Ground state of a quantum tree with eight Dirichlet ends

The wires are AB, AD, BC, BE, CF, DG, GH, HI, AO, BO, CO, DO, GO, HO, IO, IO of length 1. On each, the Hamiltonian is −d²/dx². At an end marked O, ψ = 0. At the vertices A to I, ψ is continuous and its outgoing slopes add up to zero. Bound the lowest level λ₁.

Bounds are rounded outwards (lower ones down, upper ones up), and the tabulated energies are rounded up. Gaps come from the printed bounds.

The total length is 16, and cutting BE or CF would isolate a part from O, so rearrangement onto an interval with one free end gives λ₁ ≥ π²/1024 ≥ 0.00963.

The torsion function w solves −w″ = 1. Its vertex values, named after the vertices, obey Σ(own − neighbour's)/ℓ = Σℓ/2, summed over a vertex's wires, of lengths ℓ:

6A − 2B − 2D = 3
−A + 4B − C − E = 2
−2B + 6C − 2F = 3
−2A + 6D − 2G = 3
−2B + 2E = 1
−2C + 2F = 1
−2D + 6G − 2H = 3
−2G + 6H − 2I = 3
−2H + 6I = 3

So (A, B, C, D, E, F, G, H, I) = (1045, 1272, 1246, 948, 1577, 1551, 884, 789, 568)/610.

wire | ℓ | w, with x from the first end | maximum | ∫w | ∫w²
AB | 1 | 209/122 + 266x/305 − x²/2 | 2.093 at x = 266/305 | 1.9825 | 3.9433
AD | 1 | 209/122 + 104x/305 − x²/2 | 1.771 at x = 104/305 | 1.7169 | 2.9514
BC | 1 | 636/305 + 279x/610 − x²/2 | 2.190 at x = 279/610 | 2.1473 | 4.6123
BE | 1 | 636/305 + x − x²/2 | 2.585 at E | 2.4186 | 5.8717
CF | 1 | 623/305 + x − x²/2 | 2.543 at F | 2.3760 | 5.6674
DG | 1 | 474/305 + 241x/610 − x²/2 | 1.632 at x = 241/610 | 1.5850 | 2.5144
GH | 1 | 442/305 + 21x/61 − x²/2 | 1.508 at x = 21/61 | 1.4546 | 2.1194
HI | 1 | 789/610 + 42x/305 − x²/2 | 1.303 at x = 42/305 | 1.1956 | 1.4419
AO | 1 | 209/122 − 74x/61 − x²/2 | 1.713 at A | 0.9399 | 1.1293
BO | 1 | 636/305 − 967x/610 − x²/2 | 2.085 at B | 1.1260 | 1.6315
CO | 1 | 623/305 − 941x/610 − x²/2 | 2.043 at C | 1.1046 | 1.5693
DO | 1 | 474/305 − 643x/610 − x²/2 | 1.554 at D | 0.8604 | 0.9429
GO | 1 | 442/305 − 579x/610 − x²/2 | 1.449 at G | 0.8079 | 0.8291
HO | 1 | 789/610 − 242x/305 − x²/2 | 1.293 at H | 0.7301 | 0.6738
IO | 1 | 284/305 − 263x/610 − x²/2 | 0.9311 at I | 0.5489 | 0.3749
IO | 1 | 284/305 − 263x/610 − x²/2 | 0.9311 at I | 0.5489 | 0.3749

For a positive function, the least value of −w″/w is a lower bound (Barta), so λ₁ ≥ 1/max w ≥ 0.3868. As a trial state, w gives λ₁ ≤ ∫w/∫w² ≈ 21.543/36.648, at most 0.5879.

Grounding one more vertex (ψ = 0 there) gives a lowest level of at most λ₂. The new torsion function peaks at 11/5 for A, 3/2 for B, 1.805 for C, 63/26 for D, 2.128 for E, 31/14 for F, 5/2 for G, 2.556 for H and 2.577 for I. With B grounded it has A = 11/12, C = 1, D = 5/4, E = 1/2, F = 3/2, G = 4/3, H = 5/4, I = 11/12 and peaks at F, so Barta gives λ₂ ≥ 0.666.

The energy of w is 21.543/36.648 ≈ 0.58784, and its variance is 16/36.648 − 0.58784² ≈ 0.09103. Temple's bound is 0.58784 − 0.09103/(0.666 − 0.58784), which leaves nothing. Each further step solves −v″ = w and replaces w by v. The table gives its energy and variance, and Temple's bound both with λ₂ ≥ 0.666 and with λ₂ ≥ 0.912, which an exact count of levels proves.

step | upper | variance | lower, with 0.666 | with 0.912 | smaller gap/upper | time so far
1 | 0.5879 | 0.09103 | no bound | 0.3070 | 48% | <1 ms
2 | 0.5389 | 0.00893 | 0.4686 | 0.5149 | 4.5% | 2 ms
3 | 0.5242 | 0.00281 | 0.5043 | 0.5169 | 1.4% | 4 ms
4 | 0.5194 | 0.000895 | 0.5132 | 0.5171 | 0.44% | 6 ms

With the bound on λ₂ at 1.76 times the last energy, this converges slowly. On a wire of length ℓ, a solution of energy k² is fixed by its end values, which allows an exact count. The number of levels below k² is Σ⌊kℓ/π⌋ plus the number of negative Gaussian pivots of the vertex matrix with diagonal Σ cot kℓ and off-diagonals −1/sin kℓ.

Here every kℓ is below π, so only the pivots count.

k | pivots, A to I | count
0.7191 | 3.43, 3.90, 2.84, 2.61, 0.389, 0.035, 0.844, 0.695, 0.109 | 0
0.7192 | 3.43, 3.90, 2.83, 2.61, 0.389, 0.035, 0.814, 0.597, −0.436 | 1

The count alone gives 0.51710 ≤ λ₁ ≤ 0.51725.